Contact forces on a line: energy bounds for AAB, ABB and AABB with masses 1 : 3

Particles on a continuous line, at zero total momentum, have H = Σpᵢ²/2mᵢ − Σgᵢⱼ δ(xᵢ − xⱼ), with ħ = 1, masses m_A = 1 and m_B = 3, and couplings g_AA = 1, g_AB = 1 and g_BB = 0. Like particles are bosons. Bound the bottom E of the spectrum of AAB, ABB and AABB, and test its stability.

Bounds given as decimals are rounded outwards (lower ones down, upper ones up), and decimal values of ε down. Percentages come from the printed numbers.

Pairs. If the kinetic energy is shared out as Σaᵢⱼpᵢⱼ², with pᵢⱼ conjugate to xᵢ − xⱼ, each attractive pair contributes at least −g²/4a. With μ the reduced mass, the naive a = 1/[2μ(N − 1)], for N particles, drops the pairs' overall motion, and Hall and Post's a = (mᵢ + mⱼ)/(2μΣm) does not. Their optimized version also mixes spectators' momenta into each pᵢⱼ (particles are numbered alphabetically). Percentages are gaps to the best upper bound, relative to its size.
For AAB, the attractive pairs AA and AB get a = (1/2, 1/3) and E ≥ −1/2 + 2 × (−3/4) = −2 (50%), or a = (2/5, 8/15) and E ≥ −5/8 + 2 × (−15/32) = −25/16 (17%). With p₁₂ = (p₁ − p₂)/2 and p₁₃ = (p₁ − p₃)/2 − (2/11)p₂, the shares can be a = (0.5541, 0.4795), rounded down, and E ≥ −1.494 (12%).
For ABB, the attractive pairs AB get a = 1/3 and E ≥ 2 × (−3/4) = −3/2 (79%), or a = 8/21 and E ≥ 2 × (−21/32) = −21/16 (56%). With p₁₂ = (p₁ − p₂)/2 + (3/62)p₃, the shares can be a = 0.55366, rounded down, and E ≥ −0.9031 (7.6%).
For AABB, the attractive pairs AA and AB get a = (1/3, 2/9) and E ≥ −3/4 + 4 × (−9/8) = −21/4 (96%), or a = (1/4, 1/3) and E ≥ −1 + 4 × (−3/4) = −4 (49%). With p₁₂ = (p₁ − p₂)/2 and p₁₃ = (p₁ − p₃)/2 − (19/175)p₂ − (13/350)p₄, the shares can be a = (0.42729, 0.38658), rounded down, and E ≥ −3.172 (18%).

Orderings. Cut space into the orderings of the particles, and split each contact's g into shares y and y′ for the two orderings that meet there. In one ordering, give the particles numbers u that step up by y from left to right. Completing the squares |∂ᵢΨ + 2mᵢuᵢΨ|², with Σmu shifted to 0, absorbs those shares and leaves the energy ε = −2[Σmu² − (Σmu)²/Σm], so E ≥ min ε. One choice is y = g/2. Another is Barta's, 2mᵢuᵢ = −∂ᵢ ln ψ for ψ = exp(−Σκᵢⱼ|xᵢ − xⱼ|) with κ = μg, and then ε is ψ's local energy. Mirror images are counted together.
For AAB, κ = 1/2 (AA) and 3/4 (AB).
ordering | ε for y = g/2 | 2mu from ψ | its ε
AAB | −8/5 | −5/4, −1/4, 3/2 | −19/16
ABA | −1 | −5/4, 0, 5/4 | −25/16
Halving is limited by AAB, where u = (0, 1/2, 1) and E ≥ −2[13/4 − (7/2)²/5] = −8/5 (20%). Barta's choice is limited by ABA, and gives E ≥ −25/16 (17%).
For ABB, κ = 3/4 (AB) and 0 (BB).
ordering | ε for y = g/2 | 2mu from ψ | its ε
ABB | −3/7 | −3/2, 3/4, 3/4 | −21/16
BAB | −3 | −3/4, 0, 3/4 | −3/16
Halving is limited by BAB, where u = (0, 1/2, 1) and E ≥ −2[13/4 − (7/2)²/7] = −3 (257%). Barta's choice is limited by ABB, and gives E ≥ −21/16 (56%).
For AABB, κ = 1/2 (AA), 3/4 (AB) and 0 (BB).
ordering | ε for y = g/2 | 2mu from ψ | its ε
AABB | −31/16 | −2, −1, 3/2, 3/2 | −13/4
ABAB | −19/4 | −2, 0, 1/2, 3/2 | −5/2
ABBA | −1 | −2, 0, 0, 2 | −4
BAAB | −7 | −3/2, −1/2, 1/2, 3/2 | −1
Halving is limited by BAAB, where u = (0, 1/2, 1, 3/2) and E ≥ −2[8 − 6²/8] = −7 (161%). Barta's choice is limited by ABBA, and gives E ≥ −4 (49%).

Best shares. Maximizing min ε, with y + y′ ≥ g at each contact, is a convex problem, whose solution is rounded here. The last column compares its multipliers with the orderings' probabilities in the best one-term trial state shown below, each rounded so that they add up to 1. For AAB:
ordering | y | ε | probability
AAB | 0.5, 0.422 | −1.334 | 0.589 / 0.625
ABA | 0.578, 0.578 | −1.337 | 0.411 / 0.375
So E ≥ −1.337, and with six decimals in y, E ≥ −1.3349 (0.27%, 0.04 s).
For ABB:
ordering | y | ε | probability
ABB | 0.73, 0 | −0.9136 | 0.726 / 0.629
BAB | 0.27, 0.27 | −0.8748 | 0.274 / 0.371
So E ≥ −0.9136, and with six decimals in y, E ≥ −0.9029 (7.5%, 0.01 s).
For AABB:
ordering | y | ε | probability
AABB | 0.5, 0.663, 0 | −2.751 | 0.325 / 0.293
ABAB | 0.794, 0.337, 0.171 | −2.752 | 0.335 / 0.353
ABBA | 0.829, 0, 0.829 | −2.749 | 0.227 / 0.186
BAAB | 0.206, 0.5, 0.206 | −2.746 | 0.113 / 0.168
So E ≥ −2.752, and with six decimals in y, E ≥ −2.751 (2.6%, 0.02 s).

Upper bounds. The state exp(−Σ c × gap between neighbours) is continuous if each rate c depends only on the two groups that the gap separates, and an ordering then has weight Π1/c, as does its mirror image.
For AAB, ψ has c = 5/4 (A|AB) and 3/2 (B|AA), and the weighted mean of its ε gives E ≤ −85/64. A sum of six such terms gives −1.3313 (0.06 s).
For ABB, ψ has c = 3/2 (A|BB) and 3/4 (B|AB), and the weighted mean of its ε gives E ≤ −3/4. Rates (1.3, 1.1) give −0.8223, and a sum of six such terms gives −0.8397 (0.2 s).
For AABB, ψ has c = 2 (A|ABB), 3/2 (B|AAB), 3 (AA|BB) and 2 (AB|AB), and the weighted mean of its ε gives E ≤ −164/65. Rates (1.9, 2, 2.9, 2.4) give −2.649, and a sum of six such terms gives −2.680 (0.5 s).

Result. The same method bounds the fragments, whose energies are the break-up thresholds. For AAB, −1.3349 ≤ E ≤ −1.3313. The thresholds obey E(AB) ≥ −3/8 and E(AA) ≥ −1/4, so AAB is stable by at least 0.95. For ABB, −0.9029 ≤ E ≤ −0.8397. The thresholds obey E(AB) ≥ −3/8 and E(BB) ≥ 0, so ABB is stable by at least 0.46. For AABB, −2.751 ≤ E ≤ −2.680. The thresholds obey E(AAB) ≥ −1.335, E(ABB) ≥ −0.903, E(AB) + E(AB) ≥ −0.750 and E(BB) + E(AA) ≥ −0.250, so AABB is stable by at least 1.3.